Using the spin of an open shell in a 2-RDM bound: 5 electrons in 6 orbitals of the radical cation of acrylonitrile

C₃H₃N⁺, the radical cation of acrylonitrile (SMILES C=CC#N, with its heavy atoms numbered from the left). Bond lengths in Å: C1–C2 1.32; C3–N 1.14. We keep 5 electrons in 6 atom-centred combinations of ROHF/6-31G orbitals of the doublet, and freeze the other 22. They are 1 = p(C3), 2 = p(N), 3 = p′(C3), 4 = p′(N), 5 = p(C1), 6 = p(C2).

H = Σ h_pq E_pq + ½ Σ (pq|rs)(E_pq E_rs − δ_qr E_ps), where E_pq = a_p†a_q + b_p†b_q, and a and b annihilate up and down electrons. Our bounds are for this finite model, defined by these rounded integrals, with h_pq = h_qp, (pq|rs) = (qp|rs) = (rs|pq) and all others zero. All energies are in millihartree.
h11 = −2183, h22 = −2212, h33 = −2173, h44 = −2205, h55 = −1332, h66 = −1654, h12 = −183, h13 = −1, h14 = 1, h15 = 8, h16 = −117, h25 = −6, h26 = 20, h34 = −190, h35 = −1, h46 = −3, h56 = −136
(11|11) = 654, (11|22) = 379, (11|33) = 582, (11|44) = 369, (11|55) = 206, (11|66) = 325, (22|22) = 766, (22|33) = 369, (22|44) = 684, (22|55) = 148, (22|66) = 197, (33|33) = 650, (33|44) = 378, (33|55) = 210, (33|66) = 320, (44|44) = 760, (44|55) = 149, (44|66) = 199, (55|55) = 616, (55|66) = 335, (66|66) = 638
(12|12) = 6, (13|13) = 35, (14|14) = 1, (16|16) = 4, (23|23) = 1, (24|24) = 39, (34|34) = 6, (36|36) = 1, (56|56) = 5
(11|12) = −8, (11|15) = 2, (11|16) = −5, (11|34) = −7, (11|35) = 2, (11|56) = −3, (22|12) = −13, (22|15) = 1, (22|16) = −6, (22|25) = 2, (22|26) = 6, (22|34) = −12, (22|35) = 1, (22|45) = −1, (22|46) = 1, (22|56) = −1, (33|12) = −8, (33|15) = 2, (33|16) = −5, (33|34) = −8, (33|35) = 2, (33|56) = −3, (44|12) = −12, (44|15) = 1, (44|16) = −6, (44|25) = 2, (44|26) = 5, (44|34) = −14, (44|35) = 1, (44|45) = −1, (44|46) = 1, (44|56) = −1, (55|12) = −2, (55|13) = −1, (55|15) = 2, (55|16) = −3, (55|25) = 3, (55|34) = −3, (55|35) = 2, (55|36) = 1, (55|46) = −1, (55|56) = −11, (66|12) = −7, (66|15) = 1, (66|16) = −7, (66|26) = 4, (66|34) = −8, (66|35) = −1, (66|45) = 1, (66|46) = −1, (66|56) = −12
(12|26) = −1, (12|34) = 4, (13|24) = 5, (13|36) = −1, (14|23) = 1, (14|24) = −1, (16|26) = −1, (23|24) = −1

How cheaply can we narrow the window on the energy E of the lowest doublet, and how much comes from its spin alone? The variational 2-RDM (two-electron reduced density matrix) lower bound, or bootstrap, is a semidefinite program. Its unknowns are the one- and two-body moments (expectation values), and it minimizes ⟨H⟩ under conditions that the true state meets. The moments that it finds, the minimizer, need not be those of any state. They can be taken real, and averaged over spin rotations. For an open shell, averaging over rotations makes the program smaller but the bound weaker. We start with the sum rules ⟨N⟩ = 5, ⟨E_pq N⟩ = 5⟨E_pq⟩ and ⟨S²⟩ = ¾, and with ⟨O†O⟩ ≥ 0 for every O that removes two electrons (the P condition), adds two (Q) or moves one (G). Our plan from the start is to take the state with Sz = S in place of the average over rotations. In the first step we compare that with some cheap conditions, and then we set a target for the gap. At each later step we try further conditions, going on to larger ones, up to a limit, if none gains much. We shortlist them by their results, and from that list keep the cheapest that meets the target, or else the cheapest that gains at least nine tenths as much as the best.

For orbital 1, say, α1 = a1†a1, β1 = b1†b1, α1′ = 1 − α1, n1 = E11, q1 = n1 − 1, S1 is its spin, and s1 projects on single occupation. A configuration lists the number of electrons in each orbital. The upper bound comes from a trial state, here the lowest doublet eigenvector, at −7478.81. Its main configurations, with their weights rounded down, are 111101 18.3%, 111110 16.9%, 201110 5.9%, 201101 4.9%, 110201 4.9%, 112010 4.6%. Numbers are computed in floating point unless they are called proved. Proved bounds are rounded outwards. Unproved energies and gains can be off by 1 in their last digit, as we round them so that they add up. Working uses the printed numbers, an expectation value given without working uses the unrounded moments, and a 0 may be a small number rounded.

Step 1. P, Q and G give −7489.42, which leaves a gap of 10.61. We show a few of the moments, rounded, in units of 10⁻⁴. We mostly pick ones that differ a lot from the trial state's, or that a test below depends on.
moment | meaning | trial state | minimizer
S1·S3 | spin correlation of p(C3) and p′(C3) | 233 | 347
S1·S5 | spin correlation of p(C3) and p(C1) | −163 | −440
S1·S6 | spin correlation of p(C3) and p(C2) | −740 | −1330
S3·S5 | spin correlation of p′(C3) and p(C1) | −38 | 148
S5·S6 | spin correlation of p(C1) and p(C2) | −395 | −684
E61 | an electron from p(C3) to p(C2) | 3843 | 4186
E65 | an electron from p(C1) to p(C2) | 5156 | 5284
Against the trial state, the minimizer changes the terms of H that move no electrons by −20.1. Among the others, it saves most on moving an electron from p(C3) to p(C2) (−9.5), then an electron from p(C1) to p(C2) (−4.3).

In this step we search separately for inequalities that involve the total spin, and reserve up to two numbered tests for them, even if other kinds of test promise more. To find the other numbered tests, we scan thousands of simple inequalities and equations at the minimizer, and pick a few that it breaks, favouring short ones with a large estimated gain. For contrast, we sometimes add one that it meets.

(1) While p(C3) holds one electron, the other orbitals have spin 0 or 1, to make ½ in all. Then S1·S = ½(S² + S1² − (S − S1)²) is ¾ or −¼. So S1·S ≥ −¼ s1.
⟨S1·S⟩ = ⟨¾ s1 + S1·S2 + S1·S3 + S1·S4 + S1·S5 + S1·S6⟩ = ¾(6173) + (−3706) + 347 + (−404) + (−440) + (−1330) ≈ −903
⟨¼ s1 + S1·S⟩ = ¼(6173) + (−903) ≈ 640, so it holds. The trial state gives 1175.

(2) Let T = S3 + S4, the spin of p′(C3) and p′(N), and R = S − T. They must couple to spin ½, so T·S = ½(S² + T² − R²) is 0 if T² = 0, and otherwise has these ranges: T² = ¾, −¼ to ¾; T² = 2, −½ to 1. So T² − T·S ≥ 0.
⟨T·R⟩ = ⟨S1·S3 + S2·S3 + S3·S5 + S3·S6 + S1·S4 + S2·S4 + S4·S5 + S4·S6⟩ = 347 + (−398) + 148 + 11 + (−404) + 362 + 40 + 74 = 180
With T·S = T² + T·R, ⟨T² − T·S⟩ = ⟨−T·R⟩ = −180, which is impossible. The trial state gives 49.

(3) An odd number of electrons in p(C3), p(N), p(C1) and p(C2) leaves a net spin. With Y = q1 + q2 + q5 + q6 + 1 and T = S1 + S2 + S5 + S6, Y + 2Tz is odd, so its square is at least 1, and averaging over rotations gives 3Y² + 4T² ≥ 3.
⟨Y²⟩ = ⟨5 + 2 q1 + 2 q2 + 2 q5 + 2 q6 − s1 − s2 − s5 − s6 + 2 q1q2 + 2 q1q5 + 2 q1q6 + 2 q2q5 + 2 q2q6 + 2 q5q6⟩ = 50000 + 2(−343) + 2(−1469) + 2(−4715) + 2(−3357) − 6173 − 6529 − 5200 − 5614 + 2(−2788) + 2(150) + 2(−855) + 2(356) + 2(419) + 2(−628) = 24
⟨T²⟩ = ⟨¾ s1 + ¾ s2 + ¾ s5 + ¾ s6 + 2 S1·S2 + 2 S1·S5 + 2 S1·S6 + 2 S2·S5 + 2 S2·S6 + 2 S5·S6⟩ = ¾(6173) + ¾(6529) + ¾(5200) + ¾(5614) + 2(−3706) + 2(−440) + 2(−1330) + 2(585) + 2(245) + 2(−684) = 6977
⟨3Y² + 4T² − 3⟩ = 3(24) + 4(6977) − 30000 = −2020, which is impossible. The trial state gives 260.

Erdahl's T1 condition is ⟨O†O + OO†⟩ ≥ 0 for any sum O of products of three annihilators. The three-body terms cancel. T2 is like T1, but for products of a creator followed by two annihilators. Braces limit O to some orbitals. Three sets in braces give the orbitals for each of O's three factors. Doublet or quartet limits O to that spin.
A condition's cost is its number of Lagrange multipliers: one for an equation or inequality, and r(r + 1)/2 for each spin block with r rows, which makes 2034 for P, Q and G. Its least eigenvalue is that of its matrix at the current minimizer, in the moments' units, with a row for each distinct product of operators. Its gain is the rise in the bound when we add it and solve again.
Instead of averaging over rotations, we can take the member |ψ⟩ of the multiplet with Sz = S. Its up and down moments are then separate unknowns, the sum rules say that N↑ − 3, N↓ − 2 and S₊ = Σ a_p†b_p annihilate it, and each block has one change in Sz instead of one spin.
To search for good orbitals for a type of condition, we estimate the gains of many choices, solve with up to three of the most promising, and list the best. Other candidates may just take the orbitals of a numbered test. In all we solve with 14 conditions, and list 7.
condition | cost | least eigenvalue | gain
(3) alone | 1 | – | 0.49
(2) for every choice of orbitals | 15 | – | 0.30
doublet T2 on {1,5,6}†{3}{4} | 21 | −160 | 0.45
T1 on {1,5,6} | 37 | −104 | 2.11
T1 on {1,2,5,6} | 220 | −140 | 3.87
T2 on {3,4}†{1,2,5}{1,2,6} | 484 | −150 | 1.35
P, Q and G for Sz = S | 5772 | – | 5.69
Taking Sz = S gains most in this table, but we put a low cap on the others' cost. Adding all of T1 instead would gain 6.46 at a cost of 2695. As planned, we take Sz = S from now on, and the gap falls to 4.92. We set a target of 0.5.

Step 2.
moment | meaning | trial state | minimizer
s4 | p′(N) singly occupied | 6282 | 6371
α2 − β2 | spin density of p(N) | 1704 | 1993
α6 − β6 | spin density of p(C2) | 3897 | 3729
S1·S6 | spin correlation of p(C3) and p(C2) | −740 | −933
E61 | an electron from p(C3) to p(C2) | 3843 | 3971

(4) In a doublet, the spins of p(C3) and p(N) are correlated equally along every axis, since 3 S1z S2z − S1·S2 has spin 2, which can't couple ½ to ½.
⟨3 S1z S2z − S1·S2⟩ = ⟨½ α1α2 − ½ β1α2 − ½ α1β2 + a1†b2†b1a2 + ½ β1β2⟩ = ½(215) − ½(3246) − ½(2082) + 2540 + ½(5) = −14, which is impossible.

(5) X = −q3 − q4, or 2 less the electrons in p′(C3) and p′(N), takes integer values, so X² ≥ X.
⟨X⟩ = ⟨−q3 − q4⟩ = −(−409) − 331 = 78
⟨X²⟩ = ⟨4 − 3 α3 − 3 β3 − 3 α4 − 3 β4 + 2 α3β3 + 2 α3α4 + 2 β3α4 + 2 α3β4 + 2 β3β4 + 2 α4β4⟩ = 40000 − 3(4785) − 3(4806) − 3(5213) − 3(5118) + 2(1612) + 2(10) + 2(3177) + 2(3122) + 2(2) + 2(1980) = 40
⟨½X(X − 1)⟩ = ½(40) − ½(78) = −19, which is impossible. The trial state gives 12.7. Mixing in 19/31.7 ≈ 60% of the trial state would repair it, so alone it can close at most that much of the gap.

T2′ extends T2 by letting each of its two squares add its own single annihilators, on any of the same orbitals, to O. We can ask that a few orbitals have a positive reduced density matrix, with only the electron numbers and spins that the other orbitals can complete. Its higher moments are new unknowns, shared with any other condition on those orbitals. Spin-resolved P, Q and G count only the part of O|ψ⟩ whose spin equals its Sz = M ≥ 0. With O′ = [S₊, O] and O″ = [S₊, O′], its squared norm is ⟨O†O⟩ − ⟨O′†O′⟩/(2M + 2) + ⟨O″†O″⟩/(2(2M + 2)(2M + 3)). The quadrupole sum rules say that all two-body operators of spin 2 have zero expectation in a doublet.
We solve with 14 conditions, and list 10.
condition | cost | least eigenvalue | gain
(5) alone | 1 | – | 0.06
(5) for every choice of orbitals | 15 | – | 0.06
density matrix of {1,2} | 26 | – | 0.00
T2′ on {2}†{3}{4} | 92 | −7.7 | 0.01
T1 on {1,5,6} | 92 | −45 | 0.95
T2 on {1,2}†{3,4}{3,4} | 116 | −16 | 0.04
quadrupole sum rules | 120 | – | 0.40
spin-resolved Q | 786 | −17 | 0.10
spin-resolved P | 786 | −22 | 0.07
spin-resolved G | 3294 | −39 | 1.08
We keep spin-resolved G, and the gap falls to 3.84.

Step 3.
moment | meaning | trial state | minimizer
α2 − β2 | spin density of p(N) | 1704 | 1742
α6 − β6 | spin density of p(C2) | 3897 | 3810
S1·S6 | spin correlation of p(C3) and p(C2) | −740 | −823
S3·S4 | spin correlation of p′(C3) and p′(N) | −4685 | −4720
E61 | an electron from p(C3) to p(C2) | 3843 | 3907

(6) This tests the amplitude for moving two electrons from p(C3) and p(N) to p′(C3) and p′(N) with the T1 operators u = a1a2a5 and v = a3a4a5, writing (u,v) for ⟨u†v + vu†⟩.
(u,u) = ⟨α1α2α5 + α1′α2′α5′⟩ = ⟨1 − α1 − α2 − α5 + α1α2 + α1α5 + α2α5⟩ = 10000 − 4736 − 5220 − 5013 + 209 + 2461 + 2310 = 11
(v,v) = ⟨α3α4α5 + α3′α4′α5′⟩ = ⟨1 − α3 − α4 − α5 + α3α4 + α3α5 + α4α5⟩ = 10000 − 4751 − 5245 − 5013 + 10 + 2369 + 2635 = 5
(u,v) = ⟨a3†a4†a2a1⟩ = −14
For O = u + v, (O,O) = 11 + 5 + 2(−14) = −12, which is impossible. The trial state gives 2.4. So alone it can close at most 12/14.4 ≈ 83% of the gap.

We solve with 19 conditions, and list 12. From a long list like this one we also drop some at random, but never the best of all.
condition | cost | least eigenvalue | gain
(6) alone | 1 | – | 0.04
(6) with any coefficients | 3 | −6.3 | 0.04
T1 on {3}{1,3}{2,4} | 78 | −8.2 | 0.04
T1 on {1,5,6} | 92 | −18 | 0.31
T2 on {1,2}†{3,4}{3,4} | 116 | −12 | 0.02
quadrupole sum rules | 120 | – | 0.17
density matrix of {2,3,4} | 218 | – | 0.74
T1 on {1,2,5,6} | 620 | −20 | 0.41
T2′ on {1,2,6}†{3,4}{3,4} | 662 | −19 | 0.15
spin-resolved Q | 786 | −3.6 | 0.01
spin-resolved P | 786 | −5.7 | 0.03
density matrices of {1,2,6}, {1,3,4}, {1,5,6} and {2,3,4} | 872 | – | 1.32
We keep the density matrices of {1,2,6}, {1,3,4}, {1,5,6} and {2,3,4}, and the gap falls to 2.52.

Step 4.
moment | meaning | trial state | minimizer
α4 − β4 | spin density of p′(N) | 144 | 176
α6 − β6 | spin density of p(C2) | 3897 | 3870
S2·S3 | spin correlation of p(N) and p′(C3) | −297 | −341
S2·S4 | spin correlation of p(N) and p′(N) | 271 | 309
E61 | an electron from p(C3) to p(C2) | 3843 | 3861
Against the trial state, the minimizer changes the terms of H that move no electrons by −5.65. Among the others, it saves most on moving an electron from p(C3) to p(C2) (−0.50).

(7) In a doublet, the spins of p(C1) and p(C2) are correlated equally along every axis, since S5·S6 − 3 S5z S6z has spin 2, which can't couple ½ to ½.
⟨S5·S6 − 3 S5z S6z⟩ = ⟨−½ α5α6 + ½ β5α6 + ½ α5β6 − a5†b6†b5a6 − ½ β5β6⟩ = −½(242) + ½(115) + ½(670) − 274 − ½(0) = −2.5, which is impossible.

We solve with 21 conditions, and list 12.
condition | cost | least eigenvalue | gain
quadrupole sum rules | 120 | – | 0.12
density matrix of {1,2,4} | 218 | – | 0.52
T2 on {1,2,6}†{3,4}{3,4} | 252 | −12 | 0.02
spin-resolved P | 786 | −3.6 | 0.02
spin-resolved Q | 786 | −5.2 | 0.02
density matrices of {1,2,3}, {1,2,4}, {1,2,5} and {1,3,5} | 872 | – | 0.54
T2′ on {1,2,3,4,6}†{3}{2,3,4} | 2180 | −6.2 | 0.01
T1 on {1,2,3,4,6} | 2660 | −26 | 0.45
T1 on {1,2,6}{1,2,3,6}{2,3,4,5,6} | 4694 | −31 | 0.54
T2′ on {1,2,3,4}†{3,4}{1,2,3,4} | 6272 | −26 | 0.21
all of T1 | 8610 | −40 | 0.84
T2 on {1,2,3,4,6}†{1,2,3,4}{1,2,3,4} | 13140 | −31 | 0.48
We keep all of T1, and the gap falls to 1.68.

Step 5.
moment | meaning | trial state | minimizer
q3q6 | excess electrons in p′(C3) times excess electrons in p(C2) | 21 | −43
q4q6 | excess electrons in p′(N) times excess electrons in p(C2) | −20 | 44
α1 − β1 | spin density of p(C3) | −419 | −432
α2 − β2 | spin density of p(N) | 1704 | 1715
E62 | an electron from p(N) to p(C2) | 1924 | 1909

We solve with 8 conditions, and list 7.
condition | cost | least eigenvalue | gain
quadrupole sum rules | 120 | – | 0.06
density matrix of {1,2,4} | 218 | – | 0.22
spin-resolved P | 786 | −1.8 | 0.02
spin-resolved Q | 786 | −0.15 | 0.00
density matrices of {1,2,3}, {1,2,4}, {1,2,5} and {1,3,5} | 872 | – | 0.22
T2′ on {1,2,4,6}†{1,2,3,4}{1,2,3,4} | 10302 | −9.7 | 0.27
T2′ on {1,2,4,6}†{2,4,5}{1,2,3,4,6} | 29412 | −12 | 0.62
We keep T2′ on {1,2,4,6}†{2,4,5}{1,2,3,4,6}, and the gap falls to 1.06.

Step 6.
moment | meaning | trial state | minimizer
q3q6 | excess electrons in p′(C3) times excess electrons in p(C2) | 21 | −34
q4q6 | excess electrons in p′(N) times excess electrons in p(C2) | −20 | 36
α1 − β1 | spin density of p(C3) | −419 | −434
α2 − β2 | spin density of p(N) | 1704 | 1727
E61 | an electron from p(C3) to p(C2) | 3843 | 3847

We solve with 8 conditions, and list 7.
condition | cost | least eigenvalue | gain
quadrupole sum rules | 120 | – | 0.02
density matrix of {1,2,4} | 218 | – | 0.04
spin-resolved Q | 786 | 0.18 | 0.00
spin-resolved P | 786 | −2.7 | 0.00
T2′ on {1,2,4,6}†{1,2,3,4}{1,2,3,4} | 10302 | −1.7 | 0.01
T2′ on {1,2,3,4,6} | 36960 | −9.7 | 0.30
T2′ on {1,2,3,4,6}†{1,2,3,4,5,6}{1,2,3,4,5,6} | 77256 | −13 | 0.42
The last addition has cut the gain of T2′ on {1,2,4,6}†{1,2,3,4}{1,2,3,4} from 0.27 to 0.01. We keep T2′ on {1,2,3,4,6}†{1,2,3,4,5,6}{1,2,3,4,5,6}, and the gap falls to 0.64.

We stop here, as the conditions have grown too costly.

The bound falls short of the target. All three spin-resolved conditions and the quadrupole sum rules, in place of our additions, would leave 3.61. Leaving out each addition in turn would lose 0.01, 0.18, 0.01, 0.00 and 0.42. For comparison, P, Q and G for Sz = S would leave 2.38 with all of T1 at a cost of 8610, or 0.82 with all of T2′ at a cost of 109632.

For the conditions that we kept, the Lagrange multipliers write H as a constant plus terms with nonnegative expectation values (a sum-of-squares certificate, too long to print). Rounding them and the trial state, checking in exact arithmetic and rounding the result outwards proves −7479.45 ≤ E ≤ −7478.80.
Evaluating the certificate in the trial state shows where the remaining gap is, rounded so as to add up: 0.22 in spin-resolved G, 0.12 in the density matrices of {1,2,6}, {1,3,4}, {1,5,6} and {2,3,4}, 0.01 in all of T1 and 0.29 in T2′ on {1,2,3,4,6}†{1,2,3,4,5,6}{1,2,3,4,5,6}. The other conditions have under 0.01 each.